Seven neutrons in the 1g9/2 shell with an attraction in J = 8 pairs alone: bounds on the ground state

Seven neutrons occupy one j = 9/2 orbit, a finite basis of 10 states. In MeV,
H = −n₈,
where n_J counts the pairs of angular momentum J = 0, 2, …, 8. The lowest level thus has as many J = 8 pairs as its quantum numbers permit. Bound E, the lowest of the ten levels with any total spin I.

After allowing for any numerical error, bounds are rounded outwards (lower ones down, upper ones up). Gaps and percentages come from the printed numbers.

⟨H⟩ depends only on the mean n_J ≥ 0, so minimizing it under any conditions that every state obeys bounds E from below. There are 7·6/2 = 21 pairs, so E ≥ 21·(−1) = −21. That minimum has n₈ = 21.

The square of the rank-k multipole operator (k = 1, …, 9) can't be negative. Recoupled into pairs, it is G_k = 7 + 2 Σ R_k(J) n_J ≥ 0, with R_k(J) = −10{9/2 9/2 J; 9/2 9/2 k} (a 6j symbol). The three holes form pairs too. In a channel of w = 2J + 1 states, reordering the operators counts h_J = n_J + w(1 − 2·7/10) ≥ 0 of them, so n₀ ≥ 2/5, n₂ ≥ 2, n₄ ≥ 18/5, n₆ ≥ 26/5 and n₈ ≥ 34/5. With v particles unpaired (the seniority), the quasi-spin Casimir gives n₀ = (7 − v)(5 − v)/20. The levels divide into 1 with v = 1 and 9 with v = 3, so n₀ ≤ 6/5.

Of these 15 inequalities the minimum violates eight. Each step imposes the violated one that raises the bound most. Only the closest runners-up are named, and bounds come from the unrounded minima.
1. G₃ = 7 − (858 n₀ + 299 n₂ − 347 n₄ − 160 n₆ + 420 n₈)/429 is −13.6 there. Imposing G₃ ≥ 0 gives E ≥ −13.42, at n₄ ≈ 7.58 and n₈ ≈ 13.42. In its place, n₆ ≥ 26/5 would give −15.80, G₄ (which was −11) would give −17.10 and n₄ ≥ 18/5 would give −17.40.
2. Imposing n₂ ≥ 2 gives E ≥ −11.74, at n₂ = 2, n₄ ≈ 7.27 and n₈ ≈ 11.73. In its place, G₄ (which was −11) would give −11.76, n₆ ≥ 26/5 would give −12.15 and n₀ ≥ 2/5 would give −12.79.
3. G₄ = 7 + (2574 n₀ + 39 n₂ − 1051 n₄ + 984 n₆ − 1116 n₈)/1287 is −9.05 there. Imposing G₄ ≥ 0 gives E ≥ −10.35, at n₂ = 2, n₄ ≈ 2.97, n₆ ≈ 5.68 and n₈ ≈ 10.35. In its place, n₆ ≥ 26/5 would give −10.47.
4. Imposing n₀ ≥ 2/5 gives E ≥ −9.90, at n₀ = 2/5, n₂ = 2, n₄ ≈ 3.75, n₆ ≈ 4.95 and n₈ ≈ 9.90. In its place, n₄ ≥ 18/5 would give −9.99.
5. Imposing n₆ ≥ 26/5 gives E ≥ −9.84, at n₀ = 2/5, n₂ = 2, n₄ ≈ 3.56, n₆ = 26/5 and n₈ ≈ 9.84.
6. Imposing n₄ ≥ 18/5 gives E ≥ −9.80, at n₀ = 2/5, n₂ = 2, n₄ = 18/5, n₆ = 26/5 and n₈ = 49/5.
Now all 15 hold, and G₃ and G₄ are no longer tight. The linear program's multipliers give a certificate, in which no term after the first is negative in this sector. Using Σ n_J = 21,
H = −9.8 + h₂ + h₀ + h₆ + h₄ ≥ −9.8.
Leaving out one group at a time, the linear program falls to −10.66 without the hole pairs, and can spare seniority, the even-rank G_k or the odd-rank G_k.

Trial states in this sector bound E from above. The one of seniority 1, with n_J ≈ 1.20, 2.25, 4.05, 5.85, 7.65, gives E ≤ −7.64. The best vector in 10 determinants (7 ms), with n_J ≈ 0.40, 2.00, 3.60, 5.90, 9.10, gives E ≤ −9.099. The best vector's excess of 0.701 MeV over −9.80 comes from the certificate's terms (multiplier times value in the unrounded state), led by 1·0.700 for h₆ (100%).

For O of the form a†a†a† (T1) or a†a†a (T2), the three-body terms of O†O + OO† ≥ 0 cancel, which leaves 22 matrix conditions on the n_J, of size ≤ 5. Step 6 violates six, above all T2 at rank 3/2. That one implies 74 n₀ + 3 n₄ + 215 n₆ − 140 n₈ ≥ 0, where step 6 has −214, and this cut alone gives −9.20. With all 22, a minimum (uncertified) has n_J ≈ 0.40, 2.00, 3.62, 5.84, 9.14.
conditions | E ≥ | gap | time
sum rules | −21.00 | 1021% | <1 ms
linear program | −9.80 | 60% | 1 ms
+ T1 | −9.80 | 60% | 20 ms
+ T2 | −9.141 | 3.6% | 40 ms
Gaps to the upper bound are shares of the 1.166 MeV of binding below −7.933, the mean energy of all states. So −9.141 ≤ E ≤ −9.099 MeV, with the lower bound from the T2 row, whose own certificate isn't printed.

At fixed I, Σ J(J + 1) n_J is fixed too, and each spin gets its own two lower bounds and upper bound. Here are eight of them.
I | levels | linear program | + T1, T2 | E ≤
5/2 | 1 | −7.79 | −7.72 | −6.79
7/2 | 1 | −7.90 | −7.84 | −7.79
9/2 | 2 | −8.07 | −7.99 | −7.81
11/2 | 1 | −8.20 | −8.14 | −7.75
13/2 | 1 | −8.40 | −8.30 | −7.92
15/2 | 1 | −8.62 | −8.48 | −7.49
17/2 | 1 | −8.88 | −8.68 | −8.40
21/2 | 1 | −9.49 | −9.14 | −9.09
The ground state lies at or below −9.09. Run on all 9 possible spins, listed or not, the linear program proves that it has I = 21/2, the least bound among the rest being −8.88 at I = 17/2. The least of all the spins' bounds, at I = 21/2, sharpens the result to E ≥ −9.14 MeV.